Ground-state bootstrap of a soft mode with two components

On the whole of ℝ², with ħ = 1, H = ½(p_x² + p_y²) + V and
  V = 0.5(x² + y²) − 0.25(x² + y²)² + x²y² + 0.25(x² + y²)³ + (x³ − 3xy²).
Bound the ground energy E₀ on both sides.

Bounds, including derived ones, are rounded outwards (lower ones down, upper ones up). Widths and growth factors come from the printed numbers, and keep two significant digits.

Expanded, V = 0.25x⁶ + 0.75x⁴y² + 0.75x²y⁴ + 0.25y⁶ − 0.25x⁴ + 0.5x²y² − 0.25y⁴ + x³ − 3xy² + 0.5x² + 0.5y². The ground state is invariant under y → −y. The partial derivatives of V are
  V_x = 1.5x⁵ + 3x³y² + 1.5xy⁴ − x³ + xy² + 3x² − 3y² + x
  V_y = 1.5x⁴y + 3x²y³ + 1.5y⁵ + x²y − y³ − 6xy + y
Stationarity, ⟨[H, O]⟩ = 0, gives
  O = xp_x: ⟨p_x²⟩ = 1.5⟨x⁶⟩ + 3⟨x⁴y²⟩ + 1.5⟨x²y⁴⟩ − ⟨x⁴⟩ + ⟨x²y²⟩ + 3⟨x³⟩ − 3⟨xy²⟩ + ⟨x²⟩
  O = yp_y: ⟨p_y²⟩ = 1.5⟨x⁴y²⟩ + 3⟨x²y⁴⟩ + 1.5⟨y⁶⟩ + ⟨x²y²⟩ − ⟨y⁴⟩ − 6⟨xy²⟩ + ⟨y²⟩
  O = p_x: 1.5⟨x⁵⟩ + 3⟨x³y²⟩ + 1.5⟨xy⁴⟩ − ⟨x³⟩ + ⟨xy²⟩ + 3⟨x²⟩ − 3⟨y²⟩ + ⟨x⟩ = 0
So E₀ = ⟨ε⟩, with ε = x⁶ + 3x⁴y² + 3x²y⁴ + y⁶ − 0.75x⁴ + 1.5x²y² − 0.75y⁴ + 2.5x³ − 7.5xy² + x² + y².

Every state has ⟨O†O⟩ ≥ 0, and the ground state also has ⟨O†[H, O]⟩ ≥ 0, as O cannot lower its energy. For O = ∂_x + W, with a polynomial W, these are ⟨P⟩ ≥ 0 and ⟨N⟩ ≥ 0, where
  P = xV_x + W² − W_x, N = ½V_xx − 2WV_x + 0.5|∇W|², and likewise in the other variables.

From below:
  O = ∂_x + 0.9x + 0.6x² − 0.5y² + 0.3x³ + 0.5xy²: P₁ = 1.59x⁶ + 3.3x⁴y² + 1.75x²y⁴ + 0.36x⁵ + 0.3x³y² − 0.5xy⁴ − 0.1x⁴ + 1.3x²y² + 0.25y⁴ + 4.08x³ − 3.9xy² + 0.91x² − 0.5y² − 1.2x − 0.9
  O = ∂_y + 1.1y − 1.3xy + 0.4x²y + 0.3y³: P₂ = 1.66x⁴y² + 3.24x²y⁴ + 1.59y⁶ − 1.04x³y² − 0.78xy⁴ + 3.57x²y² − 0.34y⁴ − 8.86xy² − 0.4x² + 1.31y² + 1.3x − 1.1
  ε − 0.5P₁ − 0.5P₂ = 0.205x⁶ + 0.52x⁴y² + 0.505x²y⁴ + 0.205y⁶ − 0.18x⁵ + 0.37x³y² + 0.64xy⁴ − 0.7x⁴ − 0.935x²y² − 0.705y⁴ + 0.46x³ − 1.12xy² + 0.745x² + 0.595y² − 0.05x + 1
This equals 0.93 + Σ vᵀGv, where the positive pivots of G's Gaussian elimination show that it is a sum of squares:
  v = (xy², x³, y², x², x, 1), G = [0.1688, 0.15575, 0.049, −0.07468, −0.3409, −0.02028; 0.15575, 0.205, 0.01538, −0.09, −0.3912, 0.0256; 0.049, 0.01538, 0.0336, 0.0005, −0.05452, −0.0386; −0.07468, −0.09, 0.0005, 0.0824, 0.2044, −0.03286; −0.3409, −0.3912, −0.05452, 0.2044, 0.81072, −0.025; −0.02028, 0.0256, −0.0386, −0.03286, −0.025, 0.07], pivots ≈ 0.17, 0.061, 0.0049, 0.013, 0.0086, 0.0067
  v = (y³, x²y, xy, y), G = [0.205, 0.1681, 0.271, −0.3693; 0.1681, 0.2085, 0.2443, −0.3158; 0.271, 0.2443, 0.3774, −0.4852; −0.3693, −0.3158, −0.4852, 0.6722], pivots ≈ 0.21, 0.071, 0.012, 4.8×10⁻⁴
Hence E₀ ≥ 0.93.

From above:
  O = ∂_x + 3.3x − 0.1y²: N₃ = 0.3x⁵y² + 0.6x³y⁴ + 0.3xy⁶ − 9.9x⁶ − 19.8x⁴y² − 9.9x²y⁴ − 0.2x³y² + 0.2xy⁴ + 10.35x⁴ − 1.5x²y² + 0.15y⁴ − 19.8x³ + 20xy² − 8.1x² + 0.52y² + 3x + 5.945
  O = ∂_y + 3.8y + 0.1xy: N₄ = −0.3x⁵y² − 0.6x³y⁴ − 0.3xy⁶ − 11.4x⁴y² − 22.8x²y⁴ − 11.4y⁶ − 0.2x³y² + 0.2xy⁴ + 0.75x⁴ − 1.9x²y² + 11.35y⁴ + 45.4xy² + 0.505x² − 9.095y² − 2.62x + 7.72
  −ε − 0.12N₃ − 0.12N₄ + 0.05V_x = 0.188x⁶ + 0.744x⁴y² + 0.924x²y⁴ + 0.368y⁶ + 0.075x⁵ + 0.198x³y² + 0.027xy⁴ − 0.582x⁴ − 1.092x²y² − 0.63y⁴ − 0.174x³ − 0.298xy² + 0.0614x² − 0.121y² + 0.0044x − 1.6398
This equals −2.44 + Σ vᵀGv:
  v = (xy², x³, y², x², x, 1), G = [0.924, 0.372, 0.0135, 0.095, −0.717, −0.169; 0.372, 0.188, 0.004, 0.0375, −0.378, −0.041; 0.0135, 0.004, 0.244, 0.171, 0.02, −0.359; 0.095, 0.0375, 0.171, 0.174, −0.046, −0.358; −0.717, −0.378, 0.02, −0.046, 0.7774, 0.0022; −0.169, −0.041, −0.359, −0.358, 0.0022, 0.8002], pivots ≈ 0.92, 0.038, 0.24, 0.046, 0.0082, 0.028
  v = (y³, y), G = [0.368, −0.437; −0.437, 0.597], pivots ≈ 0.37, 0.078
Hence E₀ ≤ 2.44.

Give weight 1 to x and y and weight 3 to each momentum. Both conditions, for all O up to a total weight, and stationarity, for products of two such O, form a semidefinite program in the moments. Its least and greatest ⟨H⟩ bound E₀, and its duals are checked exactly. The width between the bounds is relative to the zero-point energy, E₀ − min V ≈ 2.09.

constraints | free moments | lower | upper | width | seconds
⟨V⟩ with position moments only | 15 | −0.8671 | none | — | 0.02
weight 3, without ⟨O†[H, O]⟩ ≥ 0 | 14 | 1.00 | none | — | 0.03
weight 3 (12 operators) | 19 | 1.00 | 1.90 | 0.43 | 0.06
weight 4 (21 operators) | 34 | 1.180 | 1.35 | 0.081 | 0.1
weight 5 (33 operators) | 52 | 1.2197 | 1.256 | 0.017 | 0.3
weight 6 (51 operators) | 70 | 1.223810 | 1.2255 | 8.1×10⁻⁴ | 1
weight 7 (75 operators) | 97 | 1.22387749 | 1.2238800 | 1.2×10⁻⁶ | 3
weight 8 (105 operators) | 130 | 1.22387797 | 1.22387800 | 1.4×10⁻⁸ | 10

Trial states give E₀ ≤ 1.318 (Hartree product) and E₀ ≤ 1.22387799 (44 oscillator states a variable). The bootstrap's upper bound passes the first at weight 5.

With constraints left out at weight 6, each bound's distance from the opposite end of the best interval, [1.22387797, 1.22387799], grows by the factor in brackets:

restriction | lower | upper
no O above weight 3 mixes variables | 1.2158 (×120) | 1.54 (×190)
⟨O†O⟩ only without momenta | 1.08 (×2100) | 1.44 (×130)
⟨O†[H, O]⟩ ≥ 0 only to weight 5, stationarity kept | 1.22358 (×4.4) | 1.2278 (×2.4)
⟨O†O⟩ only to weight 5 | 1.2226 (×19) | 1.239 (×9.3)
no O of weight 6 acts on x | 1.2212 (×39) | 1.243 (×12)

The same constraints bound other means. The further columns are uncertified.

mean of | certified at weight 6 | a loose optimum at weight 3, without ⟨O†[H, O]⟩ ≥ 0 | Hartree product state
x | [−0.0360, −0.0336] | −0.085 | 0.037
x² | [0.3479, 0.3493] | 0.51 | 0.30
y² | [0.32802, 0.32903] | 0.44 | 0.30
x²y² | [0.09634, 0.09680] | 0.14 | 0.088
x⁴ | [0.3403, 0.3428] | 0.67 | 0.24
p_x² | [0.8381, 0.8405] | 0.78 | 0.89

O = y + 0.35xy − 0.1x²y − 0.07y³ has zero mean, ⟨O[H, O]⟩ ≤ 0.4356 and ⟨O²⟩ ≥ 0.3066, so E₁ − E₀ ≤ 1.421 (diagonalization gives 1.324). The variance of y is at least 0.328, so the dipole sum rule makes its polarizability at least 4 × 0.328² ≥ 0.430. The harmonic approximation min V + ½Σω, with min V ≈ −0.867 and ω ≈ 3.41, 3.95, gives 2.813, which is provably too high.